Both bounds from the moments of r₁₂: masses 2 and 1 with the repulsion 1/(10r)

In the 3D continuum, two particles around a fixed centre have, in scaled units,
H = p₁²/4 + p₂²/2 − 1/r₁ − 1/r₂ + V, with V = 1/(10r₁₂).
Bound the lowest energy E.

Final and intermediate bounds are rounded outwards (lower ones down, upper ones up), with their terms rounded in the safe direction and Δ down. Gaps come from the printed bounds.

1. The bare state. Without V the ground state is φ = exp(−2r₁ − r₂), at −3/2, and the next level is 3/8 higher. That alone gives E ≥ −1.5. Convolving the two clouds gives u = r₁₂ the density −(128u/27 − 64u²/9)e^(−2u) + (128u/27 + 32u²/9)e^(−4u), so
⟨1/u⟩ = 22/27, ⟨u⟩ = 185/108, ⟨u²⟩ = 15/4, ⟨u³⟩ = 1439/144, ⟨u⁴⟩ = 1005/32, ⟨u⁵⟩ = 43705/384.

2. Lower bounds. For any f(u), write ⟨f⟩φ as fφ plus a part orthogonal to φ. A state's overlap with the first is limited by its ⟨V⟩, and with the second by its excitation energy, through Cauchy–Schwarz. So E ≥ −3/2 + Δ whenever 0 < Δ < 3/8 and ⟨f⟩²/Δ ≥ ⟨f²/V⟩ + Var f/(3/8 − Δ).
f = 1 is Bazley's choice: ⟨1/V⟩ ≤ 17.130 allows Δ = 0.05837, so E ≥ −1.44163.
f = 1 − 0.21u: f² = 1 − 0.42u + 0.0441u², ⟨f⟩ ≥ 0.64027, ⟨f²/V⟩ ≤ 5.7866 and Var f ≤ 0.03598. As 0.64027²/0.06943 ≥ 5.7866 + 0.03598/(3/8 − 0.06943), E ≥ −1.43057.
f = 1 − 0.4u + 0.047u²: f² = 1 − 0.8u + 0.254u² − 0.0376u³ + 0.002209u⁴, ⟨f⟩ ≥ 0.49106, ⟨f²/V⟩ ≤ 3.2175 and Var f ≤ 0.03463. As 0.49106²/0.07237 ≥ 3.2175 + 0.03463/(3/8 − 0.07237), E ≥ −1.42763.

3. Upper bounds. The trial state g(u)φ lies ⟨(3/4)g′² + Vg²⟩/⟨g²⟩ above −3/2.
g = 1: E ≤ −3/2 + 0.081482 ≤ −1.41851.
g = 1 + 0.06u: g² = 1 + 0.12u + 0.0036u² and g′² = 0.0036, so E ≤ −3/2 + (0.0027 + 0.094099)/1.2190 ≤ −1.42059.
A quadratic term would gain less than 0.0002 (uncertified).

Result: −1.42763 ≤ E ≤ −1.42059. Relative to the trial energy's rise above step 1, 0.07941, the gaps are 26.5% (constant f), 12.6% (linear f) and 8.9% (quadratic f). A large basis gives −1.42100 (uncertified), 0.00663 above the lower bound and 0.00041 below the upper.